Eight spin-polarized fermions on Haldane's sphere at 2l = 20 with Gaussian repulsion in graphene's n = 1 level

N = 8 spin-polarized fermions share the 21 orbitals of one Landau level on a sphere, a finite shell with l = 10. That is one flux quantum below the value 2l = 3 N − 3 of Laughlin's ν = 1/3 state. With n_m the number of pairs of angular momentum 2l − m (m odd), and Haldane's pseudopotentials V_m as coefficients,
H = 0.683 n₁ + 0.524 n₃ + 0.409 n₅ + 0.325 n₇ + 0.265 n₉ + 0.222 n₁₁ + 0.191 n₁₃ + 0.17 n₁₅ + 0.157 n₁₇ + 0.15 n₁₉.
These are the rounded values for exp(−r²/18) in graphene's n = 1 level (equal parts of n = 0 and n = 1), with r the chord in magnetic lengths ℓ and radius √(19/2). There is no neutralizing background. Bound the ground-state energy E.

Bounds are rounded outwards (lower ones down, upper ones up), and the certificate's constant down. Gaps come from the printed numbers.

The 10 numbers n_m ≥ 0 sum to 28. Spread evenly over the pair states they give 11.070, the mean energy of all 203,490 states. The occupations 110000000001111110000 of the L_z orbitals give E ≤ 10.269. An unrestricted determinant (0.5 s) gives E ≤ 10.190. The best vector in 5,744 occupation states (0.7 s) gives E ≤ 10.040. Gaps to the best upper bound are given as shares of the 1.030 gained below that mean.

Minimizing ⟨H⟩ over mean n_m, under conditions that every state obeys, bounds E from below. The rank-k density multipole has the square G_k = 8 + 2 Σ R_k(m) n_m ≥ 0, where the 6j symbol in R_k(m) = 21(−1)^m{10 10 20−m; 10 10 k} makes it a polynomial in x = (20 − m)(21 − m)/220 − 1: R₁ = x, R₂ = (660 x² + 3 x − 220)/437.
With G₁ alone, the minimum 9.366 has n₅ = 92/29 and n₇ = 720/29, where R₁ ≈ 0.091, −0.173 and G₁ = 0. Dually, with rounded multipliers, every V_m ≥ 0.3800 + 0.3186 R₁, and Σ R_k n_m ≥ −4, so E ≥ 28·0.3800 − 4·0.3186 ≥ 9.365.
With G₁ and G₂ alone, the minimum 9.945 has n₃ ≈ 1.40, n₅ ≈ 20.16 and n₁₉ ≈ 6.44, where R₂ ≈ −0.270, −0.490, 0.973 and G₁ = G₂ = 0. Dually, again with rounded multipliers, every V_m ≥ 0.4125 + 0.3327 R₁ + 0.0690 R₂, so E ≥ 28·0.4125 − 4·0.4017 ≥ 9.943.
With G₁, …, G₃ alone, the minimum 9.975 has n₃ ≈ 9.30, n₇ ≈ 12.62, n₁₅ ≈ 4.54 and n₁₉ ≈ 1.55, where R₃ ≈ −0.449, 0.241, −0.308, −0.945 and G₁ = G₂ = G₃ = 0.
Each row gives the bound, and the multipole that its minimum violates most, both from unrounded n_m.
conditions | E ≥ | gap | worst multipole | time
G_k, k ≤ 1 | 9.366 | 65% | G₂ = −18 | <1 ms
G_k, k ≤ 2 | 9.945 | 9.2% | G₇ = −12 | <1 ms
G_k, k ≤ 3 | 9.975 | 6.3% | G₉ = −5.5 | <1 ms
G_k, k ≤ 4 | 9.975 | 6.3% | G₉ = −5.5 | <1 ms
G_k, k ≤ 5 | 9.975 | 6.3% | G₉ = −5.5 | 1 ms
G_k, k ≤ 6 | 9.975 | 6.3% | G₉ = −5.5 | 1 ms
G_k, k ≤ 8 | 9.975 | 6.3% | G₉ = −5.5 | 2 ms
G_k, k ≤ 10 | 9.975 | 6.3% | all ≥ 0 | 3 ms
Onsager's choice, subtracting the potential's own multipole expansion, gives 9.963 (gap 7.5%).

A rounded certificate for the full linear program subtracts
0.1675 G₁ + 0.0369 G₂ + 0.0027 G₃ + 0.0001 G₉
from H, leaving the constant −1.65760 and pair energies ≥ 0.41538. So E ≥ 28·0.41538 − 1.65760 ≥ 9.973. The best trial state's excess of 0.067 over that sits, by unrounded values, in G₂ (60%), G₃ (21%), n₁ (6%), n₁₁ (4%) and n₉ (4%), with the other 5% in smaller terms. The unrounded certificate, which isn't printed, proves the stronger 9.975.

For cubic O, O†O + OO† has no three-body part, so it constrains the n_m too. Its positivity for O = a†a†a† (T1: 25 blocks up to 4×4, 50 ms) gives 9.977 (gap 6.1%). Adding O = a†a†a (T2: 29 blocks up to 10×10, 0.1 s) gives 9.997 (gap 4.2%). In all, 9.997 ≤ E ≤ 10.040, with the lower bound from the run with T2, whose own certificate isn't printed.

The mean n_m at each optimum, and the structure factor from all the unrounded n_m (uncertified):
m | x | spread evenly | linear program | + T1, T2 | best trial
1 | 0.73 | 5.20 | 0 | 0.56 | 1.74
3 | 0.39 | 4.67 | 8.55 | 7.19 | 5.57
5 | 0.09 | 4.13 | 2.66 | 5.84 | 5.39
7 | −0.17 | 3.60 | 10.03 | 3.98 | 3.97
9 | −0.40 | 3.07 | 0 | 2.74 | 3.79
11 | −0.59 | 2.53 | 0 | 2.19 | 2.75
13 | −0.75 | 2.00 | 0 | 2.02 | 1.71
15 | −0.86 | 1.47 | 6.61 | 1.73 | 1.33
17 | −0.95 | 0.93 | 0 | 1.20 | 1.14
19 | −0.99 | 0.40 | 0.15 | 0.54 | 0.61
G_k/8 for k = 1, …, 12, linear program: 0, 0, 0, 1.69, 1.41, 0.48, 2.42, 0.56, 0, 0.20, 0.43, 1.71.
+ T1, T2: 0.00, 0.03, 0.29, 1.29, 1.41, 1.20, 1.02, 0.80, 0.64, 0.54, 0.48, 0.47.
Best trial: 0.00, 0.14, 0.64, 1.15, 1.01, 1.15, 0.83, 0.77, 0.76, 0.66, 0.56, 0.53.

Adding ⟨H⟩ ≤ 10.04 and extremizing each quantity proves that every ground state has ⟨n₁⟩ ≤ 3.67, 0.95 ≤ ⟨n₃⟩ ≤ 10.63, 2.99 ≤ ⟨G₄⟩ ≤ 17.72 and G₁ ≤ 0.255. As L(L + 1) = 110 G₁, its angular momentum is L ≤ 4, out of a possible 52.